A correlation in the Ising antiferromagnet in a field on a two-dimensional net with coordination 4 and 5

The infinite net has sites A, B, C and D in each cell (x,y). The bonds are A–B, A–C, A–C(1,0), A–C(0,−1), A–D(1,−1), B–D, B–D(1,0), B–D(0,−1), C–D and their translates, where a bare letter means cell 0. Each site has a spin + or −, and δᵢⱼ is 1 for equal spins and 0 otherwise, while uᵢ is 1 for + and 0 for −. The Boltzmann weight has a factor (3/4)^δᵢⱼ for each bond and 4^uᵢ for each site. Up to a shift of the energy's zero, that is H = −ΣJσᵢσⱼ − hΣσᵢ with βJ = −0.144 and βh = 0.693. Bound ⟨δᵢⱼ⟩ on sites A and B, averaged over the lattice's symmetries, in any periodic Gibbs state.

Bounds are rounded outwards (lower ones down, upper ones up), and the gaps between them come from the printed numbers.

Averaging over lattice symmetries keeps a state Gibbs. In a Gibbs state any finite set of free sites has Boltzmann probabilities given its boundary (the Dobrushin–Lanford–Ruelle equations), but the boundary's distribution is unknown. So any quantity's average lies between its least and greatest conditional mean, and terms that average to zero by symmetry may be added to it first. The tables give these conditional means, with one boundary state for each distinct row of means, and in each ⟨X⟩ is the wanted average.

Let site 0 = B be free, with the boundary 1 = A, 2 = D, 3 = D(1,0), 4 = D(0,−1). Take X = δ₀₁, Y = u₁ and V = (u₂ + u₃ + u₄)/3. By symmetry ⟨Y⟩ = ⟨V⟩.
boundary | odds +:− | X | Y | V | X − (3/4)(Y − V) | X − (3/10)(Y − V)
++++ | 81:64 | 81/145 | 1 | 1 | 0.559 | 0.559
+++− | 9:4 | 9/13 | 1 | 2/3 | 0.442 | 0.592
++−− | 4:1 | 4/5 | 1 | 1/3 | 0.300 | 0.600
+−−− | 64:9 | 64/73 | 1 | 0 | 0.127 | 0.577
−+++ | 9:4 | 4/13 | 0 | 1 | 1.058 | 79/130
−++− | 4:1 | 1/5 | 0 | 2/3 | 0.700 | 0.400
−+−− | 64:9 | 9/73 | 0 | 1/3 | 0.373 | 0.223
−−−− | 1024:81 | 81/1105 | 0 | 0 | 81/1105 | 0.073
X − (3/4)(Y − V) is least at −−−−, so ⟨X⟩ ≥ 81/1105. X − (3/10)(Y − V) is greatest at −+++, so ⟨X⟩ ≤ 79/130.

Let sites 0 = A and 1 = B be free, with the boundary 2 = C, 3 = C(1,0), 4 = C(0,−1), 5 = D(1,−1), 6 = D, 7 = D(1,0), 8 = D(0,−1). Take X = δ₀₁, Y = u₀, V = (u₅ + u₆ + u₇ + u₈)/4 and W = u₅. By symmetry ⟨Y⟩ = ⟨V⟩ and ⟨Y⟩ = ⟨W⟩.
boundary | odds ++:+−:−+:−− | X | Y | V | W | X − (2/43)(Y − V) − (1/68)(Y − W) | X − (9/25)(Y − V) + (5/64)(Y − W)
+++++++ | 2187:1728:2304:1024 | 0.4433 | 0.5405 | 1 | 1 | 0.471 | 0.573
++++++− | 243:108:256:64 | 307/671 | 351/671 | 3/4 | 1 | 0.475 | 0.502
+++++−− | 972:243:1024:144 | 0.468 | 0.510 | 1/2 | 1 | 0.475 | 0.426
++++−−− | 15552:2187:16384:1296 | 0.4757 | 0.5008 | 1/4 | 1 | 0.471 | 0.346
+++−+++ | 243:192:144:64 | 307/643 | 435/643 | 3/4 | 0 | 0.4709 | 0.557
+++−++− | 27:12:16:4 | 31/59 | 39/59 | 1/2 | 0 | 0.508 | 0.519
+++−+−− | 108:27:64:9 | 9/16 | 135/208 | 1/4 | 0 | 0.534 | 0.470
+++−−−− | 1728:243:1024:81 | 0.588 | 0.641 | 0 | 0 | 0.549 | 0.407
++−++++ | 243:192:144:64 | 307/643 | 435/643 | 1 | 1 | 0.497 | 0.569
++−+++− | 27:12:16:4 | 31/59 | 39/59 | 3/4 | 1 | 0.535 | 0.531
++−++−− | 108:27:64:9 | 9/16 | 135/208 | 1/2 | 1 | 0.561 | 0.481
++−+−−− | 1728:243:1024:81 | 0.588 | 0.641 | 1/4 | 1 | 0.575 | 0.419
++−−+++ | 81:64:27:12 | 93/184 | 145/184 | 3/4 | 0 | 0.492 | 0.553
++−−++− | 36:16:12:3 | 39/67 | 52/67 | 1/2 | 0 | 0.558 | 0.543
++−−+−− | 192:48:64:9 | 201/313 | 240/313 | 1/4 | 0 | 0.607 | 0.516
++−−−−− | 3072:432:1024:81 | 0.6841 | 0.7603 | 0 | 0 | 0.638 | 0.470
+−−++++ | 81:64:27:12 | 93/184 | 145/184 | 1 | 1 | 0.518 | 0.565
+−−+++− | 36:16:12:3 | 39/67 | 52/67 | 3/4 | 1 | 0.584 | 0.555
+−−++−− | 192:48:64:9 | 201/313 | 240/313 | 1/2 | 1 | 0.633 | 0.528
+−−+−−− | 3072:432:1024:81 | 0.684 | 0.760 | 1/4 | 1 | 0.664 | 0.482
+−−−+++ | 1296:1024:243:108 | 0.5256 | 0.8686 | 3/4 | 0 | 0.507 | 0.551
+−−−++− | 576:256:108:27 | 603/967 | 832/967 | 1/2 | 0 | 0.594 | 0.561
+−−−+−− | 1024:256:192:27 | 0.701 | 0.854 | 1/4 | 0 | 0.660 | 0.550
+−−−−−− | 16384:2304:3072:243 | 0.7557 | 0.8493 | 0 | 0 | 0.704 | 0.516
−−−++++ | 1296:1024:243:108 | 0.526 | 0.869 | 1 | 1 | 0.534 | 0.563
−−−+++− | 576:256:108:27 | 603/967 | 832/967 | 3/4 | 1 | 0.620 | 0.573
−−−++−− | 1024:256:192:27 | 0.701 | 0.854 | 1/2 | 1 | 0.687 | 0.562
−−−+−−− | 16384:2304:3072:243 | 0.7557 | 0.8493 | 1/4 | 1 | 0.730 | 0.528
−−−−+++ | 20736:16384:2187:972 | 0.539 | 0.922 | 3/4 | 0 | 0.517 | 0.549
−−−−++− | 9216:4096:972:243 | 0.651 | 0.916 | 1/2 | 0 | 0.618 | 0.573
−−−−+−− | 16384:4096:1728:243 | 0.7406 | 0.9122 | 1/4 | 0 | 0.696 | 0.5735
−−−−−−− | 262144:36864:27648:2187 | 0.804 | 0.909 | 0 | 0 | 0.748 | 0.548
X − (2/43)(Y − V) − (1/68)(Y − W) is least at +++−+++, so ⟨X⟩ ≥ 0.4709. X − (9/25)(Y − V) + (5/64)(Y − W) is greatest at −−−−+−−, so ⟨X⟩ ≤ 0.5735.

Using every such identity gives a linear program for the boundary states' probabilities. Each row below adds one set of free sites, which replaces any that it contains. Gaps are relative to |⟨δᵢⱼ⟩ − 1/2|, the distance from random states, which is 0.0260 at the last row's midpoint.
region added | unknowns | ⟨δᵢⱼ⟩ ≥ | ⟨δᵢⱼ⟩ ≤ | gap | time
each single site | 36 | 0.384 | 0.600 | 831% | 0.02 s
A, B | 80 | 0.508 | 0.546 | 146% | 0.01 s
A, C | 160 | 0.510 | 0.543 | 127% | 0.03 s
C(0,−1), A | 288 | 0.513 | 0.542 | 112% | 0.09 s
A, B, C | 272 | 0.514 | 0.541 | 104% | 0.07 s
C(0,−1), A, B | 400 | 0.519 | 0.533 | 54% | 0.1 s
C(0,−1), A, B, C(1,0) | 432 | 0.519 | 0.533 | 54% | 0.1 s
B(0,−1), C(0,−1), D(0,−1), A, B | 1,312 | 0.520 | 0.532 | 46% | 4 s
B(0,−1), C(0,−1), D(0,−1), A, B, C | 816 | 0.520 | 0.532 | 46% | 0.8 s

In row 7, the range is [0.454, 0.724] from one region and its own symmetries alone, [0.495, 0.543] with identities between single sites and [0.519, 0.533] with those between pairs. The largest shifts, in total variation, that each neighbour alone can cause in a site's distribution sum to as much as 5×0.141 = 0.705, so Dobrushin's criterion proves the Gibbs state unique. With the weight (3/4)^(δᵢⱼ) changed to w^(δᵢⱼ), row 7 gives [0.209, 0.372] at w = 2/5, [0.404, 0.464] at w = 3/5, [0.574, 0.579] at w = 5/6 and [0.623, 0.624] at w = 10/11.